Ising model on the kagome bilayer: how to share the energy among clusters

The infinite kagome bilayer consists of the integer points (x, y, z) with z = 0 or 1, and x and y not both even, with metric R² = x² + xy + y² + z². Each site has a spin σ = ±1, and H = Σ J σᵢσⱼ, counting each pair once, with couplings labelled by symmetry class.

class | R² | example | pairs per site
1 | 1 | (1,0,0) to (0,1,0), Δz = 0 | 2
1′ | 1 | (1,0,0) to (1,0,1), Δz = ±1 | 1/2
2 | 2 | (0,1,0) to (1,0,1) | 2

Bound the ground-state energy per site, E₀, for (J₁, J₁′, J₂) = (3, 3, 2), (5, 4, 2) and (10, −1, −4).

With spatial averages C = ⟨σᵢσⱼ⟩, the energy per site is E = 2J₁C₁ + (1/2)J₁′C₁′ + 2J₂C₂. If a cluster's energy ε averages to E over its symmetry images, then E₀ ≥ min ε. Equal shares divide each coefficient by the number of such terms in the cluster. Optimized shares, from a linear program, move weight between terms that are congruent under the lattice's symmetries. Consistent marginals also allow differences of congruent products that are not in H, which average to zero too. Every bound is checked exactly on all states. The clusters need not be nested, and a site's letter also stands for its value.

sites | cluster | terms in C₁, C₁′, C₂ | states up to symmetry
6 | a (1,0,0), b (0,1,0), c (1,1,0), d (1,0,1), e (0,1,1), f (1,1,1) | 6, 3, 6 | 13
8 | a (−1,1,0), b (0,1,0), c (1,1,0), d (2,1,0), e (−1,1,1), f (0,1,1), g (1,1,1), k (2,1,1) | 6, 4, 6 | 76
10 | a (1,0,0), b (0,1,0), c (1,1,0), d (2,1,0), e (1,2,0), f (1,0,1), g (0,1,1), k (1,1,1), l (2,1,1), m (1,2,1) | 12, 5, 12 | 168
12 | a (0,−1,0), b (1,−1,0), c (−1,0,0), d (1,0,0), e (−1,1,0), f (0,1,0), g (0,−1,1), k (1,−1,1), l (−1,0,1), m (1,0,1), o (−1,1,1), p (0,1,1) | 12, 6, 12 | 237

The 6-site cluster can be checked by hand. The table below lists its states up to symmetry and a flip of all spins, with their sums of the terms in C₁, C₁′, C₂, and their energies.
For (3, 3, 2), equal shares for (C₁, C₁′, C₂) are (1, 1/2, 2/3), which gives ε₁ ≥ −17/6.
For (5, 4, 2), equal shares are (5/3, 2/3, 2/3), which gives ε₂ ≥ −4.
For (10, −1, −4), equal shares are (10/3, −1/6, −4/3), which gives ε₃ ≥ −55/6.

abcdef | sums of its terms | 6ε₁ | 3ε₂ | 6ε₃
++++++ | 6, 3, 6 | 69 | 48 | 69
+++++− | 2, 1, 2 | 23 | 16 | 23
++++−− | 2, −1, −2 | 1 | 4 | 57
+++−−− | 6, −3, −6 | 3 | 12 | 171
++−++− | −2, 3, −2 | −11 | −8 | −27
++−+−+ | −2, −1, 2 | −7 | −8 | −55
++−+−− | −2, 1, −2 | −17 | −12 | −25
++−−−+ | −2, −3, 2 | −13 | −12 | −53

For (3, 3, 2), take σ = −1 only at (1,0,0), (0,1,0), (0,1,1), with periods (2,0,0), (0,2,0) (6-site cell). Its moments (C₁, C₁′, C₂) are (−1/3, 1/3, −1/3), so E₀ ≤ −17/6. The table gives a lowest state of each cluster under equal shares, and its lower bounds. Gaps, in brackets, are relative to the ordering energy (a uniformly random configuration’s energy minus this one’s), 17/6. Consistent marginals gain nothing over optimized shares on these clusters. An entry “same” repeats the bound to its left.

sites | lowest state | equal | optimized
6 | ++−+−− | −17/6 | same
8 | +−+−+−+− | −17/2 (200%) | same
10 | ++−+++−−+− | −91/30 (7.1%) | −17/6
12 | +−−++−+−−++− | −17/2 (200%) | same

So E₀ = −17/6. On 10 sites equal shares pick ++−+++−−+−, which, averaged over the cluster's symmetries, gives ⟨ck⟩ = 1 but ⟨af⟩ = 0, although these are congruent.

For (5, 4, 2), take the structure found for (3, 3, 2). Its moments are (−1/3, 1/3, −1/3), so E₀ ≤ −4. Gaps, in brackets, are relative to the ordering energy, 4. Consistent marginals gain nothing over optimized shares on these clusters.

sites | lowest state | equal | optimized
6 | ++−+−− | −4 | same
8 | +−+−+−+− | −12 (200%) | same
10 | ++−+++−−+− | −64/15 (6.7%) | −4
12 | +−−++−+−−++− | −12 (200%) | same

So E₀ = −4.

For (10, −1, −4), take σ = +1 only at (1,0,0), (1,1,1), with periods (2,0,0), (0,2,0) (6-site cell). Its moments are (−1/3, −1/3, 1/3), so E₀ ≤ −55/6. Gaps, in brackets, are relative to the ordering energy, 55/6. Consistent marginals gain nothing over optimized shares on these clusters.

sites | lowest state | equal | optimized
6 | ++−+−+ | −55/6 | same
8 | +−+−−+−+ | −55/2 (200%) | same
10 | ++−+++−++− | −277/30 (0.73%) | −55/6
12 | +−−++−−++−−+ | −55/2 (200%) | same

So E₀ = −55/6.

The linear programs for the two largest clusters took 0.07 s on 10 sites and 0.08 s on 12 sites.